Six s and d bosons between the O(6) and SU(3) limits: the lowest L = 4 level

In the interacting boson model of a nucleus, six bosons occupy one s and five d states. With n_d the number of d bosons, d̃_m = (−1)^m d_(−m) and T_k = [d† × d̃] coupled to rank k,
H = −Q·Q, Q = d†s + s†d̃ − 0.2 (√7/2) T₂,
in units of the quadrupole strength. Bound E, the lowest energy with angular momentum L = 4.

After allowing for any numerical error, bounds are rounded outwards (lower ones down, upper ones up), and gaps come from the printed numbers. In the pair matrices, diagonal elements are rounded down, and the others away from zero.

Q = 0.8 Q′ + 0.2 Q″ mixes generators of O(6) and SU(3), so Q·Q = 0.8 Q′·Q′ + 0.2 Q″·Q″ − 0.28 T₂·T₂. In the labels σ of O(6) and τ of O(5), Q′·Q′ = σ(σ + 4) − τ(τ + 3), while Q″·Q″ = C/2 − 3L(L + 1)/8 with the SU(3) Casimir C = λ² + μ² + λμ + 3λ + 3μ, and T₂·T₂ = [4n_d(n_d + 5) − 4τ(τ + 3) + L(L + 1)]/14. So at L = 4, H = f − 0.8 σ(σ + 4) − 0.1 C, with f = 0.4 n_d + 0.08 n_d² + 0.72 τ(τ + 3) + 1.9, and E is at least the sum of the parts' minima. This L allows τ = 2, 3, 4, 5, 6 with n_d = τ, τ + 2, …, and f is least at n_d = 2, τ = 2. With σ ≤ 6 and C ≤ 12·15 (at λ = 12, μ = 0), E ≥ 10.22 − 48 − 18 ≥ −55.78. The first two parts both conserve τ, and together are tridiagonal in n_d, since σ(σ + 4) = 6·10 − P†P with P = d̃·d̃ − s². At τ = 2 the diagonal is (−28.18, −20.02, 1.58) and the off-diagonal −0.8·(√216, √88), with no eigenvalue below −37.06. Next, τ = 3 has none below −30.81, τ = 4 none below −22.91 and τ = 5 none below −13.30, nor does the remaining τ. So E ≥ −37.06 − 18 ≥ −55.06.

H is also a sum over 15 pairs, once one-body terms are shared among 5 partners. On the pair states (s², d²) of spin 0, (sd, d²) of spin 2 and d² of spin 4, the pair Hamiltonian, rounded so that its lowest eigenvalues can only fall, is [−2, −4.4722; −4.4722, −0.568], [−3.214, 0.7484; 0.7484, −0.398] and −0.468, with lowest eigenvalues ≥ −5.8132, −3.4006 and −0.468. So E ≥ 15·(−5.8132) ≥ −87.20. Fixing ⟨L·L⟩ = 20 gives −60.65. That optimum is no state, since its unrounded moments give ⟨|d†s − s†d̃|²⟩ ≈ −22 and ⟨T₃·T₃⟩ ≈ −2.6.

Squares of one-body operators can't be negative, so they can be subtracted from H first, as can any multiple of L·L − 20, which vanishes in this sector. The best choice, rounded, is O₁†·O₁ + 0.353 (L·L − 20), with O₁ = −0.31 d†s + 0.5 s†d̃ + 0.02 (√7/2) T₂. The pair matrices become [−1.7216, −3.779; −3.779, 3.1897], [−3.6593, 0.7413; 0.7413, 1.2434] and −3.7693, with lowest eigenvalues ≥ −3.7728, −3.769 and −3.7693. So E ≥ 15·(−3.7728) ≥ −56.60. Unrounded, the bound is −56.56. Reoptimized, it falls to −57.71 without the squares of rank 2, while any other one kind can be left out to these digits.

The lowest L = 4 states of the three symmetry limits, and diagonalization (29 states), give upper bounds. The relaxations' moments are uncertified.
source | bound on E | ⟨n_d⟩ | ⟨n_d²⟩ | ⟨Q·Q⟩
U(5) vibrator | ≤ −38.17 | 2.00 | 4.00 | 38.18
O(6) γ-soft rotor | ≤ −50.37 | 2.86 | 9.29 | 50.37
SU(3) rotor | ≤ −47.74 | 3.94 | 16.77 | 47.74
diagonalization | ≤ −52.24 | 3.02 | 10.31 | 52.24
with squares (40 ms) | ≥ −56.56 | 2.83 | 11.83 | 56.56
pairs and L·L (20 ms) | ≥ −60.65 | 2.80 | 16.80 | 60.64
So −55.06 ≤ E ≤ −52.24, with the lower bound from the tridiagonal matrices. Relative to the quadrupole energy 52.24, the gaps are 6.8% for the separate Casimirs, 5.4% for the tridiagonal bound, 16% for pairs with ⟨L·L⟩ fixed and 8.3% with squares. Those last two fix only the mean of L·L, and mixing 5/39 of the true L = 12 level into the L = 0 one meets that at the energy (5/39)·(−7.02) + (34/39)·(−61.50) ≈ −54.52, which no positivity condition could exclude.

Two lower bounds and the upper bound, for even L up to 8:
L | tridiagonal | with squares | E ≤
0 | −64.68 | −62.84 | −61.50
2 | −61.03 | −61.14 | −58.16
4 | −55.06 | −56.56 | −52.24
6 | −46.72 | −48.79 | −44.04
8 | −35.97 | −38.17 | −33.73
E(2) − E(0) lies between 0.47 and 4.68, and the ratio [E(4) − E(0)]/[E(2) − E(0)] between 1.66 and 19.71.